Which types of cubic operator raise the lower bound

Example 1: diphosphene with its P1–P2–H4 angle at 160°, in 6-31G

Diphosphene (H₂P₂, SMILES P=P, with its heavy atoms numbered from the left), with its P1–P2–H4 angle set to 160°. Its nuclei are fixed at these points, in Å:
P1 −0.572 0.875 0
P2 0.577 −0.781 0
H3 −1.788 0.174 0
H4 1.723 −1.59 0
We keep 12 electrons in 20 localized RHF/6-31G orbitals, and freeze 20 core electrons. Filled in Hartree–Fock: 1 = sp(P1), 2 = σ(P1–P2), 3 = πz(P1–P2), 4 = σ(P1–H3), 5 = sp(P2), 6 = σ(P2–H4). Empty: 7 = σ*(P1–P2), 8 = πz*(P1–P2), 9 = σ*(P1–H3), 10 = σ*(P2–H4). Outer (empty, and beyond the valence shells): 11–14 = s, px, py, pz on P1; 15–18 = s, px, py, pz on P2; 19 = s on H3; 20 = s on H4.

H is the Hamiltonian in these orbitals, defined by its integrals rounded to doubles, and E₀ is its lowest singlet energy, in this finite basis and not the continuum. Energies are in millihartree, measured from the Hartree–Fock energy, rounded to −682.40555 hartree. Hartree–Fock means the solution that our iterations reach, which need not be the lowest. Bounds are proved, rounding errors included, and other numbers are only computed. The bounds are rounded outwards, and the windows between them come from the printed numbers, as do percentages. A solve can stop short of its optimum, usually by under 0.1 millihartree, so two solves of the same program can differ slightly.

A lower bound L comes from a semidefinite program that writes H − L as a sum of squares, plus terms that vanish at this electron number and spin. The P, Q and G conditions supply the squares O†O in which O is a sum of terms a_p a_q (P), of terms a†_p a†_q (Q), or of terms a†_p a_q and a constant (G). The T2′ condition supplies (C + u)†(C + u) + (C + v)(C + v)†, whose three-body parts cancel. Here C is a sum of cubic terms a†_p a_q a_r, and u and v are sums of single annihilators. We use the doublet part of T2′, in which C has spin ½ and is a sum of terms E_pq a_r, where E_pq = a†_p↑ a_q↑ + a†_p↓ a_q↓. The dual program minimizes the energy over one- and two-electron density matrices that give the vanishing terms a zero mean and no allowed square a negative one. No real state need have these relaxed density matrices. A square's mean is a quadratic form in its coefficients, so each condition says that this form's matrix has no negative eigenvalue. To write it, we normal-order the terms with respect to Hartree–Fock, and count distinct products of spin-orbital operators as orthonormal.

An upper bound comes from a trial state, for which we try two or more choices of orbitals and starting point, suggested by a rough solve with T2′, and keep the most promising. Apart from the bound, we compute the state's second-order perturbation correction, from a random sample of its terms if there are too many to sum.

A selected-CI trial state of about 1 million determinants in localized orbitals gives E₀ ≤ −152.4, and second-order perturbation theory would lower its energy by 0.21. P, Q and G give E₀ ≥ −204.8, so the window between the bounds is 52.4 wide.

The whole T2′ matrix has rows for 20³ = 8000 index triples pqr. It gives E₀ ≥ −154.7, a window of 2.3. We now build it up by type, with u and v ranging over all orbitals. We sort the orbitals into classes: f = 1–6 (filled); e = 7–10 (empty valence); o = 11–20 (outer). A pattern such as o†fo stands for the terms a†_p a_q a_r with p in o, one of q and r in f and the other in o. Each round tries adding each of several patterns, and keeps the one that gains most per new triple. We stop after 11 rounds, or sooner if we have 94% of the whole matrix's gain or fewer than three candidates.

Before trying a change, we find the lowest and the fifth-lowest eigenvalue of the enlarged T2′ matrix at the present relaxed density matrices, in thousandths. A negative eigenvalue is a violation, and any above −0.05 is shown as 0.

We consider the patterns with a class for every index. A round's candidates are those that hold under 45% of all triples and would add something, counting as one any that would add the same triples. If that makes 20 or more, we cut them down to those that would add at least 10% to our triples, or at least 2% of all triples. If there are more than twelve candidates, we make a quick estimate of the lowest eigenvalue with each, and try the seven with the lowest ratio of that to (new triples)^0.6, and four others at random.

Round 1. We try 11 of the 18 candidates.
pattern | new triples | lowest eigenvalue | fifth
f†ff | 216 | −5.0 | −2.6
f†fe | 288 | −9.0 | −6.5
f†fo | 720 | −1.5 | −0.8
f†ee | 96 | −6.2 | 0
e†ff | 144 | −10.5 | 0
e†fe | 192 | −5.5 | −2.6
e†fo | 480 | −1.2 | 0
o†ff | 360 | −0.8 | 0
o†fo | 1200 | −1.2 | −0.4
o†ee | 160 | 0 | 0
o†oo | 1000 | 0 | 0
Gains (here and below, from the unrounded bounds), largest first: f†fe 2.3, e†ff 1.4, e†fe 0.59, f†ee 0.49, f†ff 0.24, f†fo 0.10, o†fo 0.10, e†fo 0.03, o†ff 0.03, o†ee 0.01, o†oo 0.01.
We add e†ff, which makes 144 triples and gives E₀ ≥ −203.4, a window of 51.0.

Round 2, with e†ff. We try 11 of the 17 candidates.
pattern | new triples | lowest eigenvalue | fifth
f†ff | 216 | −5.4 | −3.4
f†fe | 288 | −12.9 | −9.0
f†fo | 720 | −3.4 | −2.0
f†ee | 96 | −4.1 | 0
f†oo | 600 | 0 | 0
e†fe | 192 | −5.8 | −3.0
e†ee | 64 | −6.7 | −0.1
e†oo | 400 | −0.2 | 0
o†ff | 360 | −9.3 | −3.6
o†ee | 160 | −2.8 | −0.5
o†oo | 1000 | −2.6 | −1.0
Gains, largest first: o†ff 5.9, f†fe 5.4, f†ff 1.4, f†fo 1.3, e†fe 1.2, o†oo 1.1, e†ee 0.55, o†ee 0.48, f†ee 0.28, e†oo 0.05, f†oo 0.01.
We add f†fe, which makes 432 triples and gives E₀ ≥ −198.0, a window of 45.6.

Round 3, with e†ff and f†fe. We try 11 of the 16 candidates.
pattern | new triples | lowest eigenvalue | fifth
f†ff | 216 | −6.4 | −4.8
f†ee | 96 | −5.3 | −0.8
f†eo | 480 | −4.2 | −0.2
f†oo | 600 | −0.7 | −0.1
e†fe | 192 | −4.5 | −2.6
e†ee | 64 | −4.9 | −2.2
e†eo | 320 | −2.3 | −1.3
o†ff | 360 | −7.1 | −4.1
o†fe | 480 | −2.3 | −1.1
o†ee | 160 | −2.6 | −1.5
o†oo | 1000 | −3.0 | −1.7
Gains, largest first: o†ff 7.7, f†ff 2.3, o†oo 2.3, e†fe 1.9, e†ee 1.2, o†ee 1.2, o†fe 1.1, e†eo 1.0, f†ee 0.90, f†eo 0.39, f†oo 0.06.
We add o†ff, which makes 792 triples and gives E₀ ≥ −190.3, a window of 37.9.

Round 4, with e†ff, f†fe and o†ff. We try 11 of the 15 candidates.
pattern | new triples | lowest eigenvalue | fifth
f†ff | 216 | −7.1 | −5.1
f†ee | 96 | −6.5 | −1.2
f†eo | 480 | −2.4 | −0.2
e†fe | 192 | −5.3 | −3.4
e†fo | 480 | −1.8 | −1.0
e†ee | 64 | −3.4 | −1.8
e†eo | 320 | −1.5 | −0.9
e†oo | 400 | −1.0 | −0.3
o†fe | 480 | −3.7 | −2.4
o†ee | 160 | −1.8 | −1.2
o†eo | 800 | −4.6 | −2.4
Gains, largest first: f†ff 4.4, e†fe 4.0, o†fe 3.7, o†eo 3.4, f†ee 1.3, e†ee 1.3, e†fo 1.2, e†eo 1.1, o†ee 1.1, e†oo 0.50, f†eo 0.29.
We add e†fe, which makes 984 triples and gives E₀ ≥ −186.3, a window of 33.9.

Round 5, with e†ff, f†fe, o†ff and e†fe. We try 11 of the 14 candidates.
pattern | new triples | lowest eigenvalue | fifth
f†ff | 216 | −7.3 | −5.1
f†ee | 96 | −4.0 | −0.8
f†eo | 480 | −4.0 | −0.4
f†oo | 600 | −2.4 | −0.5
e†fo | 480 | −3.6 | −1.5
e†ee | 64 | −5.2 | −1.8
e†eo | 320 | −1.3 | −0.7
e†oo | 400 | −0.9 | −0.4
o†ee | 160 | −1.9 | −1.2
o†eo | 800 | −4.7 | −2.5
o†oo | 1000 | −1.6 | −1.0
Gains, largest first: f†ff 5.5, o†eo 3.7, e†fo 2.5, o†oo 1.7, f†eo 1.4, f†ee 1.3, o†ee 1.3, e†ee 1.2, e†eo 1.1, f†oo 0.80, e†oo 0.58.
We add f†ff, which makes 1200 triples and gives E₀ ≥ −180.8, a window of 28.4.

Round 6, with e†ff, f†fe, o†ff, e†fe and f†ff. We try 11 of the 13 candidates.
pattern | new triples | lowest eigenvalue | fifth
f†ee | 96 | −3.7 | −1.3
f†eo | 480 | −5.2 | −1.4
f†oo | 600 | −2.6 | −1.4
e†fo | 480 | −4.0 | −1.9
e†ee | 64 | −2.3 | −1.0
e†eo | 320 | −1.1 | −0.6
e†oo | 400 | −0.9 | −0.5
o†fe | 480 | −3.4 | −2.2
o†fo | 1200 | −4.9 | −3.3
o†ee | 160 | −1.7 | −1.1
o†eo | 800 | −4.3 | −2.3
Gains, largest first: o†fo 6.6, e†fo 4.3, o†fe 4.3, f†eo 3.9, o†eo 3.6, f†oo 2.0, f†ee 1.9, o†ee 1.1, e†ee 1.0, e†eo 1.0, e†oo 0.74.
We add f†ee, which makes 1296 triples and gives E₀ ≥ −179.0, a window of 26.6.

Round 7, with e†ff, f†fe, o†ff, e†fe, f†ff and f†ee.
pattern | new triples | lowest eigenvalue | fifth
f†fo | 720 | −1.8 | −1.1
f†eo | 480 | −6.9 | −2.5
f†oo | 600 | −3.5 | −1.8
e†fo | 480 | −4.9 | −2.2
e†ee | 64 | −2.2 | −0.6
e†eo | 320 | −0.9 | −0.4
e†oo | 400 | −1.0 | −0.5
o†fe | 480 | −3.4 | −2.2
o†fo | 1200 | −6.0 | −3.7
o†ee | 160 | −1.5 | −0.9
o†eo | 800 | −3.4 | −2.2
o†oo | 1000 | −1.4 | −0.9
Gains, largest first: o†fo 8.9, f†eo 6.4, e†fo 5.6, o†fe 4.5, f†oo 3.4, o†eo 3.2, f†fo 2.7, o†oo 1.7, e†oo 0.85, e†eo 0.84, o†ee 0.83, e†ee 0.68.
We add f†eo, which makes 1776 triples and gives E₀ ≥ −172.6, a window of 20.2.

Round 8, with e†ff, f†fe, o†ff, e†fe, f†ff, f†ee and f†eo.
pattern | new triples | lowest eigenvalue | fifth
f†fo | 720 | −0.8 | −0.6
f†oo | 600 | −4.9 | −2.8
e†fo | 480 | −2.1 | −1.4
e†ee | 64 | −3.0 | −0.7
e†eo | 320 | −0.7 | −0.4
e†oo | 400 | −1.1 | −0.6
o†fe | 480 | −3.0 | −1.8
o†fo | 1200 | −5.4 | −3.3
o†ee | 160 | −1.1 | −0.7
o†eo | 800 | −2.6 | −1.5
o†oo | 1000 | −1.1 | −0.7
Gains, largest first: o†fo 8.4, f†oo 6.0, o†fe 3.4, e†fo 3.0, o†eo 2.1, f†fo 1.9, o†oo 1.5, e†oo 0.99, e†eo 0.79, e†ee 0.76, o†ee 0.55.
We add e†ee, which makes 1840 triples and gives E₀ ≥ −171.8, a window of 19.4.

Round 9, with e†ff, f†fe, o†ff, e†fe, f†ff, f†ee, f†eo and e†ee.
pattern | new triples | lowest eigenvalue | fifth
f†fo | 720 | −0.8 | −0.6
f†oo | 600 | −4.9 | −2.7
e†fo | 480 | −2.1 | −1.4
e†eo | 320 | −0.6 | −0.3
e†oo | 400 | −1.1 | −0.6
o†fe | 480 | −3.0 | −1.9
o†fo | 1200 | −5.4 | −3.3
o†ee | 160 | −0.8 | −0.5
o†eo | 800 | −3.0 | −1.7
o†oo | 1000 | −1.1 | −0.7
Gains, largest first: o†fo 8.5, f†oo 6.1, o†fe 3.5, e†fo 3.0, o†eo 2.5, f†fo 1.9, o†oo 1.5, e†oo 0.97, e†eo 0.73, o†ee 0.40.
We add f†oo, which makes 2440 triples and gives E₀ ≥ −165.7, a window of 13.3.

Round 10, with e†ff, f†fe, o†ff, e†fe, f†ff, f†ee, f†eo, e†ee and f†oo.
pattern | new triples | lowest eigenvalue | fifth
f†fo | 720 | −1.1 | −0.5
e†fo | 480 | −1.6 | −1.0
e†eo | 320 | −0.7 | −0.3
e†oo | 400 | −1.3 | −0.6
o†fe | 480 | −2.8 | −1.7
o†fo | 1200 | −2.8 | −2.1
o†ee | 160 | −0.8 | −0.4
o†eo | 800 | −2.5 | −1.1
o†oo | 1000 | −0.9 | −0.5
Gains, largest first: o†fo 3.9, o†fe 3.3, o†eo 1.8, f†fo 1.7, e†fo 1.5, o†oo 1.3, e†oo 1.2, e†eo 0.81, o†ee 0.36.
We add o†fe, which makes 2920 triples and gives E₀ ≥ −162.4, a window of 10.0.

Round 11, with e†ff, f†fe, o†ff, e†fe, f†ff, f†ee, f†eo, e†ee, f†oo and o†fe.
pattern | new triples | lowest eigenvalue | fifth
f†fo | 720 | −0.9 | −0.5
e†fo | 480 | −1.8 | −0.8
e†eo | 320 | −0.4 | −0.1
e†oo | 400 | −0.3 | −0.1
o†fo | 1200 | −3.0 | −2.2
o†ee | 160 | −1.4 | −0.7
o†eo | 800 | −2.3 | −1.2
o†oo | 1000 | −0.7 | −0.4
Gains, largest first: o†fo 3.9, o†eo 1.7, f†fo 1.5, e†fo 1.3, o†ee 0.65, o†oo 0.63, e†eo 0.59, e†oo 0.28.
We add o†ee, which makes 3080 triples and gives E₀ ≥ −161.8, a window of 9.4.

So 38% of the triples gain 43.0 of the possible 50.1, or 86%.

Example 2: trimethylphosphine with its P–C4 bond stretched to 2.65 Å, in STO-3G

The definitions and methods carry over from above, with every symbol now referring to this example.

Trimethylphosphine (C₃H₉P, SMILES CP(C)C, with its heavy atoms numbered from the left), with its P–C4 bond stretched from 1.85 to 2.65 Å. Its nuclei are fixed at these points, in Å:
C1 −0.93 0.299 −1.397
P −0.218 −0.688 0
C3 −0.93 0.299 1.397
C4 2.207 0.38 0
H5 −0.481 −0.032 −2.332
H6 −2.002 0.12 −1.449
H7 −0.747 1.365 −1.265
H8 −0.747 1.365 1.265
H9 −2.002 0.12 1.449
H10 −0.481 −0.032 2.332
H11 2.745 0.039 −0.883
H12 2.745 0.039 0.883
H13 2.162 1.468 0
We keep 26 electrons in 25 localized RHF/STO-3G orbitals, and freeze 16 core electrons. Filled in Hartree–Fock: 1 = σ(C1–P), 2 = σ(C1–H5), 3 = σ(C1–H6), 4 = σ(C1–H7), 5 = sp(P), 6 = σ(P–C3), 7 = σ(P–C4), 8 = σ(C3–H8), 9 = σ(C3–H9), 10 = σ(C3–H10), 11 = σ(C4–H11), 12 = σ(C4–H12), 13 = σ(C4–H13). Empty: 14 = σ*(C1–P), 15 = σ*(C1–H5), 16 = σ*(C1–H6), 17 = σ*(C1–H7), 18 = σ*(P–C3), 19 = σ*(P–C4), 20 = σ*(C3–H8), 21 = σ*(C3–H9), 22 = σ*(C3–H10), 23 = σ*(C4–H11), 24 = σ*(C4–H12), 25 = σ*(C4–H13).

Energies are in millihartree, measured from the Hartree–Fock energy, rounded to −454.25060 hartree.

A selected-CI trial state of about 2 million determinants in localized orbitals gives E₀ ≤ −313.6, and second-order perturbation theory would lower its energy by 0.51. P, Q and G give E₀ ≥ −404.8, so the window between the bounds is 91.2 wide.

The whole T2′ matrix has rows for 25³ = 15625 index triples pqr. It gives E₀ ≥ −316.2, a window of 2.6. We now build it up by type, with u and v ranging over all orbitals. We sort the orbitals into classes: b = 2–4, 8–13 (filled bonds to H); B = 15–17, 20–25 (empty antibonds to H); f = 1, 5–7 (other filled); e = 14, 18, 19 (other empty). A pattern such as e†be stands for the terms a†_p a_q a_r with p in e, one of q and r in b and the other in e, and ∗ is any orbital. Each round tries adding each of several patterns, and keeps the one that gains most.

We consider the patterns with at most one ∗. If there are more than twelve candidates, we make a quick estimate of the lowest eigenvalue with each, and try the seven with the lowest estimates, and four others at random.

Round 1. We try 11 of the 66 candidates.
pattern | new triples | lowest eigenvalue | fifth
b†BB | 729 | −1.1 | −0.3
b†B∗ | 3321 | −11.3 | −7.3
B†bb | 729 | −3.4 | 0
B†b∗ | 3321 | −10.9 | −8.2
B†Bf | 648 | −1.9 | −1.1
B†Be | 486 | −2.1 | −1.1
f†f∗ | 736 | −7.9 | −5.9
f†e∗ | 564 | −9.6 | −5.3
e†f∗ | 552 | −8.8 | −4.2
∗†bb | 2025 | −7.9 | −3.3
∗†fe | 600 | −7.4 | −6.0
Gains (here and below, from the unrounded bounds), largest first: B†b∗ 12.5, b†B∗ 11.2, ∗†bb 4.6, f†e∗ 4.3, f†f∗ 2.8, ∗†fe 2.8, e†f∗ 2.3, B†bb 1.1, B†Bf 0.02, B†Be 0.01, b†BB 0.00.
We add B†b∗, which makes 3321 triples and gives E₀ ≥ −392.4, a window of 78.8.

Round 2, with B†b∗. We try 11 of the 38 candidates.
pattern | new triples | lowest eigenvalue | fifth
b†bB | 1458 | −6.0 | −4.9
b†B∗ | 3321 | −11.5 | −7.8
B†BB | 729 | −5.6 | −4.7
B†B∗ | 1863 | −9.4 | −7.6
f†B∗ | 1476 | −6.2 | −5.0
f†f∗ | 736 | −14.8 | −8.4
f†e∗ | 564 | −13.9 | −9.9
e†f∗ | 552 | −22.4 | −7.3
∗†bf | 1152 | −5.8 | −5.1
∗†ff | 400 | −20.8 | −5.8
∗†fe | 600 | −14.7 | −8.3
Gains, largest first: e†f∗ 24.6, b†B∗ 22.0, f†e∗ 19.8, f†f∗ 14.8, ∗†ff 14.1, ∗†fe 13.1, ∗†bf 13.0, B†B∗ 11.6, b†bB 11.4, f†B∗ 10.6, B†BB 4.6.
We add e†f∗, which makes 3873 triples and gives E₀ ≥ −367.8, a window of 54.2.

Round 3, with B†b∗ and e†f∗. We try 11 of the 37 candidates.
pattern | new triples | lowest eigenvalue | fifth
b†b∗ | 3321 | −11.1 | −6.9
b†B∗ | 3321 | −10.5 | −6.0
b†f∗ | 1656 | −7.5 | −5.4
B†Be | 486 | −8.8 | −2.4
B†B∗ | 1863 | −11.2 | −6.7
B†f∗ | 1008 | −6.4 | −5.0
f†B∗ | 1476 | −7.3 | −4.4
f†f∗ | 736 | −14.3 | −8.9
f†e∗ | 564 | −10.9 | −5.4
∗†Be | 1350 | −10.4 | −5.0
∗†fe | 528 | −10.3 | −5.4
Gains, largest first: b†B∗ 17.2, b†b∗ 16.9, f†f∗ 12.7, B†B∗ 11.6, b†f∗ 9.8, f†B∗ 9.4, ∗†Be 9.4, B†f∗ 8.9, f†e∗ 8.5, ∗†fe 6.4, B†Be 2.2.
We add b†B∗, which makes 7194 triples and gives E₀ ≥ −350.6, a window of 37.0.

Round 4, with B†b∗, e†f∗ and b†B∗. We try 11 of the 32 candidates.
pattern | new triples | lowest eigenvalue | fifth
b†bf | 648 | −4.6 | −2.2
b†b∗ | 1863 | −9.2 | −5.3
B†B∗ | 1863 | −9.0 | −3.9
B†f∗ | 1008 | −4.6 | −3.6
B†e∗ | 783 | −8.9 | −2.7
f†f∗ | 736 | −11.3 | −7.6
f†e∗ | 564 | −9.1 | −5.4
e†b∗ | 891 | −7.9 | −4.3
∗†bf | 936 | −5.6 | −4.3
∗†be | 864 | −8.7 | −3.5
∗†Be | 864 | −8.8 | −3.3
Gains, largest first: f†f∗ 10.9, f†e∗ 9.0, B†B∗ 7.7, B†f∗ 7.3, b†b∗ 7.1, e†b∗ 6.6, B†e∗ 5.3, ∗†be 4.8, ∗†bf 4.6, ∗†Be 4.4, b†bf 2.3.
We add f†f∗, which makes 7930 triples and gives E₀ ≥ −339.7, a window of 26.1.

Round 5, with B†b∗, e†f∗, b†B∗ and f†f∗. We try 11 of the 28 candidates.
pattern | new triples | lowest eigenvalue | fifth
b†bb | 729 | −1.9 | −1.1
b†b∗ | 1863 | −5.4 | −2.5
B†Be | 486 | −5.6 | −1.5
B†B∗ | 1863 | −6.2 | −2.1
B†e∗ | 783 | −6.1 | −2.0
f†bb | 324 | −1.4 | −0.5
f†bB | 648 | −2.6 | −1.4
e†b∗ | 891 | −6.0 | −2.7
e†e∗ | 351 | −5.1 | −2.0
∗†bb | 1296 | −5.3 | −1.6
∗†Be | 864 | −5.8 | −2.0
Gains, largest first: ∗†bb 6.7, e†b∗ 6.4, B†B∗ 5.4, b†b∗ 5.3, B†e∗ 4.5, ∗†Be 3.6, b†bb 2.9, e†e∗ 2.7, f†bB 1.8, B†Be 1.7, f†bb 1.2.
We add ∗†bb, which makes 9226 triples and gives E₀ ≥ −333.0, a window of 19.4.

Round 6, with B†b∗, e†f∗, b†B∗, f†f∗ and ∗†bb. We try 11 of the 25 candidates.
pattern | new triples | lowest eigenvalue | fifth
b†f∗ | 1008 | −2.6 | −1.3
B†BB | 729 | −1.3 | −0.9
B†Bf | 648 | −1.7 | −0.6
B†B∗ | 1863 | −5.5 | −1.6
B†e∗ | 783 | −5.4 | −1.7
f†bB | 648 | −2.4 | −0.8
e†bB | 486 | −4.9 | −1.8
e†b∗ | 648 | −5.0 | −2.2
e†B∗ | 891 | −5.0 | −2.0
∗†bB | 1134 | −5.4 | −2.5
∗†Be | 864 | −5.0 | −1.3
Gains, largest first: B†B∗ 4.5, b†f∗ 3.7, B†e∗ 3.6, ∗†bB 3.2, ∗†Be 3.0, e†B∗ 2.7, B†BB 2.5, e†b∗ 2.4, e†bB 1.6, f†bB 1.4, B†Bf 1.3.
We add B†B∗, which makes 11089 triples and gives E₀ ≥ −328.5, a window of 14.9.

Round 7, with B†b∗, e†f∗, b†B∗, f†f∗, ∗†bb and B†B∗. We try 11 of the 20 candidates.
pattern | new triples | lowest eigenvalue | fifth
b†b∗ | 1134 | −4.2 | −1.5
b†f∗ | 1008 | −2.5 | −1.0
b†e∗ | 783 | −3.3 | −1.2
f†BB | 324 | −0.7 | −0.1
f†B∗ | 1188 | −2.9 | −1.3
f†e∗ | 468 | −3.2 | −0.9
e†B∗ | 891 | −3.2 | −1.3
e†e∗ | 351 | −3.3 | −0.6
∗†bB | 1134 | −3.9 | −1.7
∗†be | 864 | −3.6 | −1.4
∗†fe | 432 | −1.3 | −0.9
Gains, largest first: b†f∗ 3.6, f†B∗ 3.1, f†e∗ 3.1, b†e∗ 2.9, b†b∗ 2.5, ∗†be 2.2, ∗†bB 1.8, e†B∗ 1.6, e†e∗ 1.4, f†BB 1.3, ∗†fe 1.3.
We add b†f∗, which makes 12097 triples and gives E₀ ≥ −324.9, a window of 11.3.

Round 8, with B†b∗, e†f∗, b†B∗, f†f∗, ∗†bb, B†B∗ and b†f∗. We try 11 of the 16 candidates.
pattern | new triples | lowest eigenvalue | fifth
b†be | 486 | −2.6 | −0.4
b†e∗ | 567 | −2.7 | −0.4
f†bB | 648 | −0.3 | −0.1
f†BB | 324 | −0.6 | −0.2
f†B∗ | 1188 | −0.8 | −0.4
f†e∗ | 468 | −5.3 | −0.6
e†b∗ | 648 | −2.1 | −0.4
e†B∗ | 891 | −1.9 | −0.4
e†e∗ | 351 | −3.3 | −0.5
∗†bB | 1134 | −1.8 | −0.3
∗†be | 864 | −2.8 | −0.4
Gains, largest first: f†e∗ 2.7, f†B∗ 2.2, ∗†be 1.7, b†e∗ 1.3, e†b∗ 1.2, e†e∗ 1.2, f†BB 1.1, e†B∗ 1.1, ∗†bB 0.92, b†be 0.81, f†bB 0.14.
We add f†e∗, which makes 12565 triples and gives E₀ ≥ −322.2, a window of 8.6.

Round 9, with B†b∗, e†f∗, b†B∗, f†f∗, ∗†bb, B†B∗, b†f∗ and f†e∗. We try 11 of the 13 candidates.
pattern | new triples | lowest eigenvalue | fifth
b†e∗ | 567 | −1.4 | −0.5
B†f∗ | 360 | −1.2 | −0.7
f†bB | 648 | −0.3 | −0.1
f†B∗ | 972 | −1.1 | −0.2
e†bB | 486 | −2.0 | −0.3
e†b∗ | 648 | −2.2 | −0.5
e†B∗ | 891 | −2.0 | −0.5
e†e∗ | 351 | −1.4 | −0.5
∗†bB | 1134 | −2.0 | −0.4
∗†be | 648 | −1.6 | −0.3
∗†BB | 567 | −1.4 | −0.3
Gains, largest first: B†f∗ 2.4, ∗†BB 1.7, f†B∗ 1.6, b†e∗ 1.5, ∗†be 1.2, e†b∗ 1.1, e†B∗ 1.1, e†e∗ 1.1, ∗†bB 0.72, e†bB 0.57, f†bB 0.14.
We add B†f∗, which makes 12925 triples and gives E₀ ≥ −319.8, a window of 6.2.

So 83% of the triples gain 85.0 of the possible 88.6, or 96%.

Example 3: trioxidane with its O1–O2–O3 angle at 135°, in 6-31G

The definitions and methods carry over from above, with every symbol now referring to this example.

Trioxidane (H₂O₃, SMILES OOO, with its heavy atoms numbered from the left), with its O1–O2–O3 angle set to 135°. Its nuclei are fixed at these points, in Å:
O1 −1.27 0.195 0.153
O2 0 0 −0.379
O3 1.27 −0.195 0.153
H4 −1.646 −0.69 0.287
H5 1.646 0.69 0.287
We keep 20 electrons in 28 localized RHF/6-31G orbitals, and freeze 6 core electrons. Filled in Hartree–Fock: 1 = sp(O1), 2 = p(O1), 3 = σ(O1–O2), 4 = σ(O1–H4), 5 = sp(O2), 6 = p(O2), 7 = σ(O2–O3), 8 = sp(O3), 9 = p(O3), 10 = σ(O3–H5). Empty: 11 = σ*(O1–O2), 12 = σ*(O1–H4), 13 = σ*(O2–O3), 14 = σ*(O3–H5). Outer (empty, and beyond the valence shells): 15–18 = s, px, py, pz on O1; 19–22 = s, px, py, pz on O2; 23–26 = s, px, py, pz on O3; 27 = s on H4; 28 = s on H5.

Energies are in millihartree, measured from the Hartree–Fock energy, rounded to −225.40252 hartree.

A selected-CI trial state of about 1 million determinants in localized orbitals gives E₀ ≤ −400.1, and second-order perturbation theory would lower its energy by 6.3. P, Q and G give E₀ ≥ −504.2, so the window between the bounds is 104.1 wide.

The whole T2′ matrix has rows for 28³ = 21952 index triples pqr. It gives E₀ ≥ −410.1, a window of 10.0. We now build it up by type, with u and v ranging over all orbitals. We sort the orbitals into classes: f = 1–10 (filled); e = 11–14 (empty valence); o = 15–28 (outer). A pattern such as o†fo stands for the terms a†_p a_q a_r with p in o, one of q and r in f and the other in o, and ∗ is any orbital. Each round tries adding each of several patterns, and keeps the one that gains most.

We consider the patterns with a class for every index and, since their lowest eigenvalues all look small beside the whole matrix's gain, also those with two ∗. If there are more than twelve candidates, we make a quick estimate of the lowest eigenvalue with each, and try the seven with the lowest estimates, and four others at random.

Round 1. We try 11 of the 21 candidates.
pattern | new triples | lowest eigenvalue | fifth
f†ff | 1000 | −3.4 | −2.6
f†fe | 800 | −7.8 | −2.6
e†ff | 400 | −5.3 | 0
e†fe | 320 | −2.2 | −0.8
e†ee | 64 | 0 | 0
o†fo | 3920 | −2.3 | −0.9
o†ee | 224 | 0 | 0
o†oo | 2744 | −0.5 | −0.1
f†∗∗ | 7840 | −28.3 | −17.6
e†∗∗ | 3136 | −15.1 | −5.4
∗†e∗ | 5824 | −21.0 | −9.5
Gains (here and below, from the unrounded bounds), largest first: f†∗∗ 44.3, ∗†e∗ 23.9, e†∗∗ 4.9, f†fe 1.0, o†fo 1.0, e†ff 0.60, f†ff 0.21, e†fe 0.06, o†oo 0.02, e†ee 0.00, o†ee 0.00.
We add f†∗∗, which makes 7840 triples and gives E₀ ≥ −459.9, a window of 59.8.

Round 2, with f†∗∗. We try 11 of the 14 candidates.
pattern | new triples | lowest eigenvalue | fifth
e†ff | 400 | −3.4 | −0.5
e†fe | 320 | −3.6 | −1.7
e†fo | 1120 | −1.9 | −1.4
e†ee | 64 | −3.3 | −1.1
e†eo | 448 | −2.6 | −1.0
e†oo | 784 | −0.9 | −0.6
o†fe | 1120 | −1.5 | −0.8
o†fo | 3920 | −2.3 | −1.8
o†ee | 224 | −0.8 | −0.6
e†∗∗ | 3136 | −8.9 | −4.1
∗†e∗ | 3744 | −8.1 | −4.3
Gains, largest first: ∗†e∗ 20.1, e†∗∗ 18.9, o†fo 8.2, e†fe 4.6, e†eo 3.8, e†fo 3.7, e†ff 3.5, o†fe 2.3, e†ee 2.2, e†oo 2.0, o†ee 1.5.
We add ∗†e∗, which makes 11584 triples and gives E₀ ≥ −439.8, a window of 39.7.

Round 3, with f†∗∗ and ∗†e∗.
pattern | new triples | lowest eigenvalue | fifth
e†ff | 400 | −2.1 | −0.6
e†fo | 1120 | −0.7 | −0.5
e†oo | 784 | −0.2 | −0.2
o†ff | 1400 | −1.3 | −1.0
o†fo | 3920 | −1.4 | −1.1
o†oo | 2744 | −0.9 | −0.7
e†∗∗ | 2304 | −2.5 | −0.9
Gains, largest first: o†ff 9.1, o†fo 8.3, e†∗∗ 7.9, e†ff 4.8, o†oo 3.9, e†fo 2.6, e†oo 1.2.
We add o†ff, which makes 12984 triples and gives E₀ ≥ −430.7, a window of 30.6.

Round 4, with f†∗∗, ∗†e∗ and o†ff.
pattern | new triples | lowest eigenvalue | fifth
e†ff | 400 | −3.9 | −1.5
e†fo | 1120 | −0.7 | −0.5
e†oo | 784 | −0.1 | −0.1
o†fo | 3920 | −1.3 | −0.9
o†oo | 2744 | −0.5 | −0.4
e†∗∗ | 2304 | −4.1 | −1.6
Gains, largest first: e†∗∗ 15.3, e†ff 13.8, o†fo 5.8, e†fo 2.7, o†oo 2.4, e†oo 1.1.
We add e†∗∗, which makes 15288 triples and gives E₀ ≥ −415.4, a window of 15.3.

So 70% of the triples gain 88.8 of the possible 94.1, or 94%.

Example 4: chlorocarbene with its Cl–C–H angle at 165°, in 6-31G

The definitions and methods carry over from above, with every symbol now referring to this example.

Chlorocarbene (CHCl, SMILES [CH]Cl), with its Cl–C–H angle set to 165°. Its nuclei are fixed at these points, in Å:
C −0.621 0.928 0
Cl 0.305 −0.425 0
H −1.464 1.651 0
We keep 12 electrons in 18 localized RHF/6-31G orbitals, and freeze 12 core electrons. Filled in Hartree–Fock: 1 = p(C), 2 = σ(C–Cl), 3 = σ(C–H), 4 = s(Cl), 5 = pz(Cl), 6 = p(Cl). Empty: 7 = pz(C), 8 = σ*(C–Cl), 9 = σ*(C–H). Outer (empty, and beyond the valence shells): 10–13 = s, px, py, pz on C; 14–17 = s, px, py, pz on Cl; 18 = s on H.

Energies are in millihartree, measured from the Hartree–Fock energy, rounded to −497.66638 hartree.

A selected-CI trial state of about 1.9 million determinants in natural orbitals gives E₀ ≤ −140.6, and second-order perturbation theory would lower its energy by 0.05. P, Q and G give E₀ ≥ −191.9, so the window between the bounds is 51.3 wide.

The whole T2′ matrix has rows for 18³ = 5832 index triples pqr. It gives E₀ ≥ −142.7, a window of 2.1. We now build it up by type, with u and v ranging over all orbitals. We sort the orbitals into classes: n = 1, 4–6 (filled, on one atom); f = 2, 3 (other filled); e = 7–18 (empty). A pattern such as e†ne stands for the terms a†_p a_q a_r with p in e, one of q and r in n and the other in e, and ∗ is any orbital. Each round tries adding each of several patterns, and keeps the one that gains most.

We consider the patterns with a class for every index and, since their lowest eigenvalues all look small beside the whole matrix's gain, also those with two ∗. If there are more than twelve candidates, we make a quick estimate of the lowest eigenvalue with each, and try the seven with the lowest estimates, and four others at random.

Round 1. We try 11 of the 22 candidates.
pattern | new triples | lowest eigenvalue | fifth
n†ff | 16 | 0 | 0
n†fe | 192 | 0 | 0
n†ee | 576 | −4.4 | 0
f†nn | 32 | 0 | 0
e†nf | 192 | 0 | 0
e†ne | 1152 | −3.0 | −2.1
e†ee | 1728 | −2.3 | −0.9
n†∗∗ | 1296 | −14.2 | −6.2
∗†n∗ | 2304 | −27.2 | −11.0
f†∗∗ | 648 | −8.4 | −3.2
∗†f∗ | 1224 | −9.0 | −6.2
Gains (here and below, from the unrounded bounds), largest first: ∗†n∗ 17.6, ∗†f∗ 6.7, n†∗∗ 5.5, e†ne 1.7, f†∗∗ 1.5, n†ee 0.84, e†ee 0.33, n†ff 0.00, n†fe 0.00, f†nn 0.00, e†nf 0.00.
We add ∗†n∗, which makes 2304 triples and gives E₀ ≥ −174.3, a window of 33.7.

Round 2, with ∗†n∗.
pattern | new triples | lowest eigenvalue | fifth
n†ff | 16 | −0.5 | −0.2
n†fe | 192 | −3.1 | −1.3
n†ee | 576 | −6.2 | −2.1
f†ff | 8 | −3.0 | −0.1
f†fe | 96 | −6.8 | −3.4
f†ee | 288 | −8.4 | −2.1
e†ff | 48 | −5.1 | −0.7
e†fe | 576 | −5.3 | −1.9
e†ee | 1728 | −10.5 | −2.9
n†∗∗ | 784 | −10.1 | −3.0
f†∗∗ | 392 | −11.0 | −5.3
∗†f∗ | 936 | −10.8 | −7.6
Gains, largest first: ∗†f∗ 17.2, f†∗∗ 9.4, e†ee 9.0, e†fe 7.7, n†∗∗ 6.3, f†ee 6.1, n†ee 4.5, f†fe 4.2, e†ff 3.1, n†fe 1.8, f†ff 1.5, n†ff 0.47.
We add ∗†f∗, which makes 3240 triples and gives E₀ ≥ −157.1, a window of 16.5.

Round 3, with ∗†n∗ and ∗†f∗.
pattern | new triples | lowest eigenvalue | fifth
n†ee | 576 | −6.3 | −1.2
f†ee | 288 | −3.1 | −0.7
e†ee | 1728 | −11.0 | −2.8
Gains, largest first: e†ee 7.5, n†ee 4.3, f†ee 2.9.
We add e†ee, which makes 4968 triples and gives E₀ ≥ −149.6, a window of 9.0.

So 85% of the triples gain 42.3 of the possible 49.2, or 86%.